The one-dimensional soft-Coulomb model of Li–H

Four electrons on a continuous line repel by w(r) = 1/√(r² + 1), in atomic units. Fixed nuclei of charges 3 and 1 at x = −1.25 and 1.25 attract each with v(x) = −3/√((x + 1.25)² + 1) − 1/√((x − 1.25)² + 1). E is the lowest singlet. Nuclear repulsion is not included.

Bounds, including those on v, orbital energies and Onsager's cost, are rounded outwards (lower ones down, upper ones up). Gaps and the percentage recovered come from the printed numbers.

Cutting the line at ±14 with Neumann conditions can only lower E, and v ≥ −0.301 outside. With one, two, three or four electrons out there, their repulsion dropped and the rest bounded as below, the energy is at least −5.663 − 0.301 = −5.964, −4.727 − 2 × 0.301 = −5.329, −2.743 − 3 × 0.301 = −3.646 or −4 × 0.301 = −1.204. So a lower bound for |x| < 14 holds on the whole line, up to −5.964.

At the nuclei, v(−1.25) = −3 − 1/√7.25 = −3.371 and v(1.25) = −3/√7.25 − 1 = −2.114. Inside the cuts, orbitals 1 to 4 have energies of at least −2.743, −1.908, −1.404, −0.988. Dropping w gives E ≥ −2 × 2.743 − 2 × 1.908 = −9.302.

Onsager: w is positive definite, so the four electrons with countercharges 2 and 1 at −1.25 and 1.25 have energy ≥ 0, self-terms included. In place of their repulsion, v becomes −1/√((x + 1.25)² + 1), at a cost of ½(4 + 2² + 1²)w(0) + 2w(2.5) ≤ 5.243. The new levels inside the cuts give E ≥ −2 × 0.670 − 2 × 0.275 − 5.243 = −7.133, recovering 67% of w's effect (about 3.25).

A preliminary trial state gives E ≤ −6.04. Bazley's inequality w ≥ P[P(w + c)⁻¹P]⁻¹P − c holds for any projection P and shift c > 0. If P keeps the orbital products with energy under the cutoff −6.04 + 6c, all others stay at or above −6.04, and a finite matrix gives the bound. Projected singly, the pairs in the orbitals (1,1,2,2), even or odd under exchange, would trade means for harmonic means:
pair | number | ⟨w⟩ | 1/⟨1/(w + 0.1)⟩ − 0.1
(1,1) even | 1 | 0.781 | 0.731
(1,2) odd | 3 | 0.582 − 0.086 ≈ 0.496 | 0.452
(1,2) even | 1 | 0.582 + 0.086 ≈ 0.668 | 0.589
(2,2) even | 1 | 0.600 | 0.494
First order is about −9.302 + 0.781 + 3 × 0.496 + 0.668 + 0.600 ≈ −5.765. The cutoff −5.44 keeps 229 singlets and gives −6.061. The best trial state's main configurations in the first eight orbitals have these uncertified weights.
orbitals | energy | in that matrix's lowest state | in the best trial state
(1,1,2,2) | −2 × 2.743 − 2 × 1.908 = −9.302 | 0.6644 | 0.6600
(1,1,2,4) | −2 × 2.743 − 1.908 − 0.988 = −8.382 | 0.2107 | 0.2124
(1,1,2,3) | −2 × 2.743 − 1.908 − 1.404 = −8.798 | 0.0492 | 0.0495
(1,2,2,3) | −2.743 − 2 × 1.908 − 1.404 = −7.963 | 0.0331 | 0.0341
(1,1,3,3) | −2 × 2.743 − 2 × 1.404 = −8.294 | 0.0184 | 0.0184
(1,1,4,4) | −2 × 2.743 − 2 × 0.988 = −7.462 | 0.0047 | 0.0048
(1,1,3,4) | −2 × 2.743 − 1.404 − 0.988 = −7.878 | 0.0032 | 0.0033
all others | – | 0.0163 | 0.0175

Rayleigh–Ritz with walls at ±14 gives upper bounds, and gaps are relative to w's effect, 3.25.
c | cutoff | Neumann states | lower | upper | gap | time
0.1 | −5.44 | 229 | −6.061 | −6.047 | 0.43% | 0.29 s
0.3 | −4.24 | 742 | −6.0530 | −6.0484 | 0.14% | 0.88 s
At the fixed cutoff −5.44, c = 0.005 gives −6.064, c = 0.05 gives −6.062, c = 0.1 gives −6.061 and c = 0.11 gives only the omitted states' −5.44 − 6 × 0.11 = −6.1. Altogether −6.0530 ≤ E ≤ −6.0484.

Moving the two nuclei gives:
distance | nuclear repulsion | that plus E
1.5 | 3w(1.5) = 1.6641 | [−4.7549, −4.7494]
2 | 3w(2) = 1.3416 | [−4.8880, −4.8830]
2.5 | 3w(2.5) = 1.11417 | [−4.9389, −4.9342]
3 | 3w(3) = 0.9487 | [−4.9523, −4.9449]
4 | 3w(4) = 0.7276 | [−4.9338, −4.9263]
So along this path the total has a local minimum between 2.5 and 4.